Cutting a C₂₁H₁₅ cation with four hexagons into fragments: lower bounds in the Hubbard model

The neutral parent is C₂₁H₁₅, with the SMILES [CH2]c1cc2c(ccc3c4ccccc4ccc23)cc1C=C. Its 21 carbons, numbered in that order, have one π orbital each, and the 24 bonds are 1–2–…–17, 18–19–20–21, 2–19, 4–17, 5–18, 8–17 and 9–14. The Hamiltonian is H = −t Σ hᵢⱼ + U Σ nᵢ↑nᵢ↓, where hᵢⱼ = Σσ (c†ᵢσ cⱼσ + h.c.) hops along a bond. Here t = 1 and U = 12, so energies are in units of t.

We bound E₀, the lowest energy of this finite lattice model with 20 π electrons, using interacting pieces of at most six atoms.

Bounds are rounded outwards (lower ones down, upper ones up, after a tiny safety margin that can shift even round values). Gaps and percentages come from the printed numbers.

From above, the best determinant found, with Sᶻ = 1, gives −5.113 and a matrix-product state of bond dimension 300 gives E₀ ≤ −7.225, with a hopping energy of −11.8. For a lower bound, put xᵢ = nᵢ − 1 and qᵢ = xᵢ²/2. Since Σxᵢ = −1, the on-site terms equal 12Σqᵢ − 6, and any multiple μ(Σxᵢ + 1) can be subtracted. If H is cut into pieces, E₀ is at least the sum of their lowest eigenvalues, each taken over all electron numbers N and spins S (Anderson's bound).

Start with the bonds. Each term is shared equally among those of the 24 pieces that contain it. Here μ = −5.4, which leaves a constant of −0.6. Like pieces share a row.

piece | how many | N, S | energy ≥
−h₁₂ + 12q₁ + 4q₂ + 5.4x₁ + 1.8x₂ | 1 | 1, 1/2 | −0.620
−h₂₃ + 4q₂ + 6q₃ + 1.8x₂ + 2.7x₃ | 11 | 1, 1/2 | −0.752
−h₂,₁₉ + 4(q₂ + q₁₉) + 1.8(x₂ + x₁₉) | 6 | 2, 0 | −0.829
−h₆₇ + 6(q₆ + q₇) + 2.7(x₆ + x₇) | 5 | 1, 1/2 | −0.701
−h₂₀,₂₁ + 6q₂₀ + 12q₂₁ + 2.7x₂₀ + 5.4x₂₁ | 1 | 1, 1/2 | −0.562

So E₀ ≥ −0.6 − 0.620 − 11×0.752 − 6×0.829 − 5×0.701 − 0.562 = −18.533. The pieces' ground states disagree: ⟨q₂⟩ is 0.073 in {2, 19} but 0.299 in {1, 2} (the trial state has 0.047). Moving a little of a term to the piece where it contributes the higher energy raises the sum.

The next table tunes the shares, then adds a free-electron piece that spans the whole graph (its minimum is −Σ|one-electron levels|), and then lets overlapping pieces trade terms Sᵢ·Sⱼ, xᵢxⱼ and longer hops that cancel in the sum. Each entry has its own tuned μ. A piece that lies inside a larger one is dropped. A linking piece is a bond that those rings miss, with its neighbours if that makes at most six.

pieces | how many | atoms in each | equal | tuned | free piece | trades | gap/hopping energy | seconds
bonds | 24 | 2 | −17.69 | −17.64 | −17.14 | −17.14 | 84% | 6.3
stars (an atom and its neighbours) | 19 | 3–4 | −10.90 | −9.65 | −9.65 | −9.63 | 20% | 12
connected triples | 35 | 3 | −12.15 | −11.16 | −11.16 | −11.13 | 33% | 22
hexagons with linking pieces | 6 | 4–6 | −9.67 | −9.20 | −9.20 | −9.15 | 16% | 21
connected sets of four | 59 | 4 | −11.66 | −9.38 | −9.38 | −9.24 | 17% | 310
bonds with all their neighbours | 22 | 4–6 | −10.40 | −8.85 | −8.85 | −8.72 | 13% | 140

For the bonds with all their neighbours, the three steps remove 49%, 0% and 4% of the equal shares' gap.

Here is a whole certificate on the hexagons with linking pieces, with the shares from the column “tuned” rounded. Here μ = −4.3, which leaves a constant of −1.7. A piece's slack is its mean in the trial state less its bound.

piece | copies | N, S | energy ≥ | slack
−h₁₂ − 0.4h₂₃ − 0.5h₂,₁₉ + 12q₁ + 7.9q₂ + 1.9q₃ + 1.8q₁₉ + 4.3x₁ + 3x₂ + 0.7(x₃ + x₁₉) | 1 | 3, 1/2 | −0.604 | 0.153
−0.6h₂₃ − 0.3h₂,₁₉ − (h₃₄ + h₅,₁₈) − 0.5h₄₅ − 0.7h₁₈,₁₉ + 3.1q₂ + 10.1q₃ + 5.8q₄ + 6.1q₅ + 10.3q₁₈ + 3.8q₁₉ + x₂ + 3.6x₃ + 1.9x₄ + 2.1x₅ + 3.7x₁₈ + 1.3x₁₉ | 1 | 5, 1/2 | −1.372 | 0.437
−0.2h₂,₁₉ − 0.3h₁₈,₁₉ − (h₁₉,₂₀ + h₂₀,₂₁) + q₂ + 1.7q₁₈ + 6.4q₁₉ + 12(q₂₀ + q₂₁) + 0.3x₂ + 0.6x₁₈ + 2.3x₁₉ + 4.3(x₂₀ + x₂₁) | 1 | 5, 1/2 | −0.680 | 0.122
−0.5(h₄₅ + h₈,₁₇) − (h₄,₁₇ + h₅₆ + h₆₇ + h₇₈) + 6.2q₄ + 5.9q₅ + 12(q₆ + q₇) + 5.6q₈ + 6.7q₁₇ + 2.4x₄ + 2.2x₅ + 4.3(x₆ + x₇) + 1.9x₈ + 2.3x₁₇ | 1 | 6, 0 | −1.693 | 0.540
−(h₈₉ + h₁₄,₁₅ + h₁₅,₁₆ + h₁₆,₁₇) − 0.5h₈,₁₇ − 0.6h₉,₁₄ + 6.4q₈ + 6.7q₉ + 6.1q₁₄ + 12(q₁₅ + q₁₆) + 5.3q₁₇ + 2.4x₈ + 2.3x₉ + 2.1x₁₄ + 4.3(x₁₅ + x₁₆) + 2x₁₇ | 1 | 6, 0 | −1.713 | 0.528
−(h₉,₁₀ + h₁₀,₁₁ + h₁₁,₁₂ + h₁₂,₁₃ + h₁₃,₁₄) − 0.4h₉,₁₄ + 5.3q₉ + 12(q₁₀ + q₁₁ + q₁₂ + q₁₃) + 5.9q₁₄ + 2x₉ + 4.3(x₁₀ + x₁₁ + x₁₂ + x₁₃) + 2.2x₁₄ | 1 | 6, 0 | −1.517 | 0.273

So E₀ ≥ −1.7 − 0.604 − 1.372 − 0.680 − 1.693 − 1.713 − 1.517 = −9.279. The slacks add up to 2.053, which is this certificate's gap up to rounding, and 26% of that lies in the piece on {4, 5, 6, 7, 8, 17}. The best entry in the table of all the cuts gives −8.72 ≤ E₀ ≤ −7.225.